A sum of squares for the XYZ model on a triangle

Each site has a spin ½ with Pauli matrices X, Y, Z, and a string is a product of these. Enclose the lowest eigenvalue E₀ of
  (a) H = −2X₁X₂ − 2X₁X₃ − 2X₂X₃ − Y₁Y₂ − Y₁Y₃ − Y₂Y₃ + 2Z₁Z₂ + 2Z₁Z₃ + 2Z₂Z₃
  (b) H = X₁X₂ + X₁X₃ + X₂X₃ + 2Y₁Y₂ + 2Y₁Y₃ + 2Y₂Y₃ + 3Z₁Z₂ + 3Z₁Z₃ + 3Z₂Z₃
  (c) H = 4X₁X₂ + 4X₁X₃ + 4X₂X₃ + 2Y₁Y₂ + 2Y₁Y₃ + 2Y₂Y₃ + Z₁Z₂ + 4Z₁Z₃ + Z₂Z₃

Bounds are rounded outwards (lower ones down, upper ones up). Percentages come from the rounded numbers as printed.

(a) Giving each term its own lowest eigenvalue, E₀ ≥ −15. The aim is to write the energy as a constant plus squares A†A, whose means cannot be negative. H is unchanged by the site permutations (1 2 3) and (1 2). Average the ground state over the group that these generate, and write ≃ between operators that then have equal means. Then H ≃ −6X₁X₂ − 3Y₁Y₂ + 6Z₁Z₂. In A†A, two strings with real coefficients leave a cross term only if they commute, and a relative factor i reverses that. Take
  A₁ = 3Y₁Z₂ − 2Z₁Y₂ + 2Y₁Z₃ − Z₁Y₃ − 2Z₂Y₃
    A₁² = 22 − 12X₁X₂ + 12Z₂Z₃ − 12Y₁Y₃ + 4Y₂Y₃ − 4X₁X₃ + 4Z₁Z₂ ≃ 22 − 16X₁X₂ + 16Z₁Z₂ − 8Y₁Y₂
Let W = 3A₁², and compare it with the energy term by term:
operator | coefficient in W | in 8H
X₁X₂ | 3·(−16) = −48 | −48
Y₁Y₂ | 3·(−8) = −24 | −24
Z₁Z₂ | 3·16 = 48 | 48
1 | 3·22 = 66 | 0
So 8H ≃ W − 66. As ⟨W⟩ ≥ 0, E₀ ≥ −33/4 = −8.25.

For an upper bound, take the state (unnormalized, with Z = 1 on ↑):
  4|↑↑↓⟩ + 4|↑↓↑⟩ − |↑↓↓⟩ + 4|↓↑↑⟩ − |↓↑↓⟩ − |↓↓↑⟩ + |↓↓↓⟩ on sites 1, 2 and 3, with ⟨X₁X₂⟩ = ⟨X₁X₃⟩ = ⟨X₂X₃⟩ = 21/26, ⟨Y₁Y₂⟩ = ⟨Y₁Y₃⟩ = ⟨Y₂Y₃⟩ = 1/2, ⟨Z₁Z₂⟩ = ⟨Z₁Z₃⟩ = ⟨Z₂Z₃⟩ = −4/13
This gives ⟨H⟩ = −2·(21/26) − 2·(21/26) − 2·(21/26) − 1/2 − 1/2 − 1/2 + 2·(−4/13) + 2·(−4/13) + 2·(−4/13) = −213/26 ≤ −8.1923.

Hence −8.25 ≤ E₀ ≤ −8.1923, a gap of 0.70% of the trial energy's depth below the spectrum's mean (at 0). Numerically (uncertified) E₀ ≈ −8.2111, so the lower bound has 67% of the slack.

(b) Term by term, E₀ ≥ −18. Average as before. Then H ≃ 3X₁X₂ + 6Y₁Y₂ + 9Z₁Z₂. Take
  A₁ = 3 − 4X₂X₃ + 5Y₁Y₂ + 4Y₁Y₃ + 12Y₂Y₃ − 3Z₂Z₃ + 6iZ₁Y₂X₃ − 4iX₁Y₂Z₃ + 5iZ₁X₂Y₃ − 2iX₁Z₂Y₃
    A₁†A₁ = 300 + 64X₂X₃ + 106Y₁Y₂ + 96Y₁Y₃ + 88Y₂Y₃ + 138Z₂Z₃ + 152Z₁Z₂ + 144Z₁Z₃ + 48X₁X₃ + 32X₁X₂ ≃ 300 + 144X₁X₂ + 290Y₁Y₂ + 434Z₁Z₂
Let W = A₁†A₁:
operator | in W | in 48H
X₁X₂ | 144 | 144
Y₁Y₂ | 290 | 288
Z₁Z₂ | 434 | 432
1 | 300 | 0
So 48H ≃ W − 300 − 2Y₁Y₂ − 2Z₁Z₂. As ⟨W⟩ ≥ 0 and no string's mean exceeds 1 in size, E₀ ≥ (−300 − 2 − 2)/48 = −19/3 ≥ −6.3334.

For an upper bound, take the state:
  |↑↓↓⟩ − |↓↓↑⟩ on sites 1, 2 and 3, with ⟨X₁X₂⟩ = ⟨Y₁Y₂⟩ = ⟨Z₁Z₂⟩ = ⟨X₂X₃⟩ = ⟨Y₂Y₃⟩ = ⟨Z₂Z₃⟩ = 0, ⟨X₁X₃⟩ = ⟨Y₁Y₃⟩ = ⟨Z₁Z₃⟩ = −1
This gives ⟨H⟩ = −1 + 2·(−1) + 3·(−1) = −6.

Hence −6.3334 ≤ E₀ ≤ −6, a gap of 5.6% of the trial energy's depth below the spectrum's mean (at 0). Numerically E₀ ≈ −6.0000, so the lower bound has all of the slack.

(c) Term by term, E₀ ≥ −24. H is unchanged by the site permutation (1 3). Average the ground state over the group that this generates, and write ≃ between operators that then have equal means. Then H ≃ 8X₁X₂ + 4X₁X₃ + 4Y₁Y₂ + 2Y₁Y₃ + 2Z₁Z₂ + 4Z₁Z₃. Take
  A₁ = 7 + 2X₁X₂ + 7X₁X₃ + 3X₂X₃ + 8Y₂Y₃ + 6Z₁Z₂ + 7iZ₁Y₂X₃ − 6iX₁Z₂Y₃
    A₁†A₁ = 296 + 166X₁X₂ + 110X₁X₃ + 154X₂X₃ + 88Y₂Y₃ + 42Z₁Z₂ + 74Y₁Y₂ + 36Z₂Z₃ + 112Z₁Z₃ + 72Y₁Y₃ ≃ 296 + 320X₁X₂ + 110X₁X₃ + 162Y₁Y₂ + 78Z₁Z₂ + 112Z₁Z₃ + 72Y₁Y₃
Let W = A₁†A₁:
operator | in W | in 40H
X₁X₂ | 320 | 320
X₁X₃ | 110 | 160
Y₁Y₂ | 162 | 160
Y₁Y₃ | 72 | 80
Z₁Z₂ | 78 | 80
Z₁Z₃ | 112 | 160
1 | 296 | 0
So 40H ≃ W − 296 + 50X₁X₃ − 2Y₁Y₂ + 8Y₁Y₃ + 2Z₁Z₂ + 48Z₁Z₃. Thus E₀ ≥ (−296 − 50 − 2 − 8 − 2 − 48)/40 = −10.15.

For an upper bound, take the state:
  |↑↓↓⟩ − |↓↓↑⟩ on sites 1, 2 and 3, with ⟨X₁X₂⟩ = ⟨Y₁Y₂⟩ = ⟨Z₁Z₂⟩ = ⟨X₂X₃⟩ = ⟨Y₂Y₃⟩ = ⟨Z₂Z₃⟩ = 0, ⟨X₁X₃⟩ = ⟨Y₁Y₃⟩ = ⟨Z₁Z₃⟩ = −1
This gives ⟨H⟩ = 4·(−1) + 2·(−1) + 4·(−1) = −10.

Hence −10.15 ≤ E₀ ≤ −10, a gap of 1.5% of the trial energy's depth below the spectrum's mean (at 0). Numerically E₀ ≈ −10.0000, so the lower bound has all of the slack.